Random springs in a harmonic square brush: the zero-point energy

Atoms of mass 1 on the infinite square brush (a square lattice of A sites, each with one B site hanging from it) have one displacement x each. An A site (1/2 of all) has 4 square bonds and 1 pendant bond, and a B site has 1 pendant bond. A bond costs ½K(x_i − x_j)², with K = 1 (square) and 1 (pendant). Independently, with probability 3/4, each square bond has its stiffness multiplied by 4.
Bound the quantum ground-state energy per atom, e, with ħ = 1.

Bounds and ranges, including those in percent, are rounded outwards (lower ends down, upper ends up). Gaps and other percentages come from the printed bounds.

Let ξ = 1 or 4 be the factor on a square bond's stiffness, so that ξ_k = ⟨ξᵏ⟩ = 13/4, 49/4, 193/4, 769/4. With D the force-constant matrix in mass-weighted coordinates, e = ½ tr √D per atom. This is 0.77247 to 0.77251 if every ξ = 1, and 1.23565 to 1.23572 if every ξ = 4. It is jointly concave in the ξ's and, as a trace norm, jointly convex in their square roots. By Jensen's inequality, the uniform crystal with ξ = 13/4 gives e ≤ 1.1434, and that with ξ = 49/16 = ⟨√ξ⟩² gives e ≥ 1.1186. Raising one ξ lowers D^(−1/2), and with it the slope of e in any other, so e is also concave in the probability. Two pure domains thus give e ≥ 1/4 × 0.77247 + 3/4 × 1.23565 ≥ 1.1198.

At most μ₀ = 1 mode per atom can have ω > 0. The moments μ_k = tr Dᵏ per atom are sums over closed walks on the springs. Staying on one has the weight K(1/m_i + 1/m_j), and stepping to another at the same atom ±K/m. Using one square bond j times brings a factor ξ_j:
μ₁ = 1 + 2ξ₁ = 15/2
μ₂ = 2 + 4ξ₁ + 4ξ₂ + 6ξ₁² = 1019/8
μ₃ = 4 + 12ξ₁ + 12ξ₂ + 18ξ₁² + 8ξ₃ + 36ξ₁ξ₂ + 12ξ₁³ = 41781/16
μ₄ = 8 + 32ξ₁ + 40ξ₂ + 60ξ₁² + 32ξ₃ + 144ξ₁ξ₂ + 48ξ₁³ + 16ξ₄ + 96ξ₁ξ₃ + 54ξ₂² + 156ξ₁²ξ₂ + 16ξ₁⁴ = 466911/8

Now 2e sums ω over the modes, and μ_k sums ω²ᵏ. By Hölder's inequality, e ≤ ½√(μ₀μ₁) ≤ 1.3694 and e ≥ ½√(μ₁³/μ₂) ≥ 0.9099. Polynomials that are nonnegative for ω ≥ 0 and have no odd power beyond ω, summed over the modes, do better:
(ω − 1.5)²(ω − 4.5)²(ω² + 12ω + 42.75) = ω⁶ − 51.75ω⁴ + 1189.6875ω² − 2916ω + 1947.796875 ≥ 0, so 5832e ≤ 1947.796875μ₀ + 1189.6875μ₁ − 51.75μ₂ + μ₃, or e ≤ 1.1815.
ω(ω − 3)²(ω − 5)²(79ω³ + 1264ω² + 7201ω + 15360) = 79ω⁸ − 5597ω⁶ + 145549ω⁴ − 2066175ω² + 3456000ω ≥ 0, so 6912000e ≥ 2066175μ₁ − 145549μ₂ + 5597μ₃ − 79μ₄, or e ≥ 1.0072.

Such polynomials with n double roots need the moments up to μ_2n, and the best roots are Gauss nodes. The moments are exact, from an expansion in the fluctuations of ξ with the listed number of terms.
n | μ_2n/μ_(2n−1) | terms | e ≥ | e ≤ | gap/upper bound | seconds from n − 1 to n
2 | 22.4 | 138 | 1.0097 | 1.1811 | 15% | 0.002
3 | 24.6 | 1054 | 1.0644 | 1.1458 | 7.1% | 0.005
4 | 26.0 | 7457 | 1.1004 | 1.1380 | 3.3% | 0.02
5 | 26.8 | 50663 | 1.1200 | 1.1359 | 1.4% | 0.1
6 | 27.4 | 335884 | 1.1282 | 1.1352 | 0.62% | 1
7 | 27.9 | 2192248 | 1.1313 | 1.1350 | 0.33% | 13
In all, 1.1313 ≤ e ≤ 1.1350.

The random mixture lies 1.0% to 1.4% above two pure domains. At other probabilities, with n = 6:
probability | μ₁ | μ₂ | e ≥ | e ≤ | excess over domains
0.1 | 3.6 | 27.34 | 0.8211 | 0.8271 | 0.2% to 1.1%
0.25 | 4.5 | 46.375 | 0.8969 | 0.9043 | 0.9% to 1.9%
0.5 | 6 | 83.5 | 1.0172 | 1.0248 | 1.3% to 2.1%
0.9 | 8.4 | 156.94 | 1.1904 | 1.1970 | 0.08% to 0.65%